A contact force in a quadratic-plus-quartic potential

(a) A particle on the line has H = −d²/dx² + (1/2)δ(x) + V with V = 9x⁴ − x² (ħ²/2m = 1). Enclose its lowest energy E₀.
(b) As in (a), with H = −d²/dx² + δ(x) + V.

Bounds are rounded outwards (lower ones down, upper ones up). Gaps and percentages come from the rounded numbers as printed.

(a) The ground state is even, so work on x > 0. The energy is ∫(ψ′² + Vψ²) + (1/4)ψ(0)². Completing the square with any W gives ∫((ψ′ + Wψ)² + Uψ²), with U = V + W′ − W², plus a boundary term. The boundary term is (W(0) + 1/4)ψ(0)², so W(0) = −1/4 gives E₀ ≥ inf U.

With W = ax − 1/4, inf U is largest near a = 2.26. For W = 2x − 1/4, U = 9x⁴ − x² + 2 − (4x² − x + 1/16), and
  U − 5/3 = 9x⁴ − 5x² + x + 13/48 = (x − 1/2)²(9x² + 25x/3 + 13/12) + 2x³/3 ≥ 0
so E₀ ≥ 5/3 > 1.66.

With W = −1/4 + ax + bx², inf U is largest near a = 2.19 and b = 0.881. For W = −1/4 + 13x/6 + x², U = 9x⁴ − x² + 2x + 13/6 − (x⁴ + 13x³/3 + 151x²/36 − 13x/12 + 1/16), and
  U − 101/48 = 8x⁴ − 13x³/3 − 187x²/36 + 37x/12 = 8x²(x − 2/3)² + (19/3)x(x − 105/152)² + 223x/3648 ≥ 0
so E₀ ≥ 101/48 > 2.10.

Upper bound. In this form of the energy a trial state needs no condition at 0. Take ψ = (1 + 4x)φ with φ = e^(−3x), so that ψ′/φ = 1 − 12x. Averaging over the normalized φ², ⟨xⁿ⁺¹⟩/⟨xⁿ⟩ = (n + 1)/6, so ⟨x⟩ = 1/6, ⟨x²⟩ = 1/18, ⟨x³⟩ = 1/36, ⟨x⁴⟩ = 1/54, ⟨x⁵⟩ = 5/324 and ⟨x⁶⟩ = 5/324. Then
  norm = ⟨16x² + 8x + 1⟩ = 8/9 + 4/3 + 1 = 29/9
  kinetic = ⟨144x² − 24x + 1⟩ = 8 − 4 + 1 = 5
  potential = ⟨144x⁶ + 72x⁵ − 7x⁴ − 8x³ − x²⟩ = 20/9 + 10/9 − 7/54 − 2/9 − 1/18 = 79/27
Also ψ(0)²/∫φ² = 6, so E₀ ≤ (5 + 79/27 + 3/2)/(29/9) = 509/174 < 2.93.

So 2.10 ≤ E₀ ≤ 2.93, a gap of 34% of the zero-point energy (2.47). Numerically (uncertified) E₀ ≈ 2.443. On the same scale the lower bounds 1.66 and 2.10 miss it by 32% and 14%, and the upper by 20%.

(b) The energy is ∫(ψ′² + Vψ²) + (1/2)ψ(0)². The boundary term is (W(0) + 1/2)ψ(0)², so W(0) = −1/2 gives E₀ ≥ inf U.

With W = ax − 1/2, inf U is largest near a = 2.60. For W = 8x/3 − 1/2, U = 9x⁴ − x² + 8/3 − (64x²/9 − 8x/3 + 1/4), and
  U − 11/5 = 9x⁴ − 73x²/9 + 8x/3 + 13/60 = x(x − 7/12)²(9x + 21/2) + (155/144)(x − 261/620)² + 617/23808 ≥ 0
so E₀ ≥ 11/5 = 2.2.

With W = −1/2 + ax + bx², inf U is largest near a = 2.67 and b = 0.552. For W = −1/2 + 8x/3 + x²/3, U = 9x⁴ − x² + 2x/3 + 8/3 − (x⁴/9 + 16x³/9 + 61x²/9 − 8x/3 + 1/4), and
  U − 7/3 = 80x⁴/9 − 16x³/9 − 70x²/9 + 10x/3 + 1/12 = x(x − 5/8)²(80x/9 + 28/3) + (5/12)(x − 3/8)² + 19/768 ≥ 0
so E₀ ≥ 7/3 > 2.33.

Upper bound. Take ψ = (1 + 5x)φ with φ = e^(−3x), so that ψ′/φ = 2 − 15x. Averaging over the normalized φ², ⟨xⁿ⁺¹⟩/⟨xⁿ⟩ = (n + 1)/6, so ⟨x⟩ = 1/6, ⟨x²⟩ = 1/18, ⟨x³⟩ = 1/36, ⟨x⁴⟩ = 1/54, ⟨x⁵⟩ = 5/324 and ⟨x⁶⟩ = 5/324. Then
  norm = ⟨25x² + 10x + 1⟩ = 25/18 + 5/3 + 1 = 73/18
  kinetic = ⟨225x² − 60x + 4⟩ = 25/2 − 10 + 4 = 13/2
  potential = ⟨225x⁶ + 90x⁵ − 16x⁴ − 10x³ − x²⟩ = 125/36 + 25/18 − 8/27 − 5/18 − 1/18 = 457/108
Also ψ(0)²/∫φ² = 6, so E₀ ≤ (13/2 + 457/108 + 3)/(73/18) = 1483/438 < 3.39.

So 2.33 ≤ E₀ ≤ 3.39, a gap of 37% of the zero-point energy (2.84). Numerically (uncertified) E₀ ≈ 2.813. On the same scale the lower bounds 2.20 and 2.33 miss it by 22% and 17%, and the upper by 20%.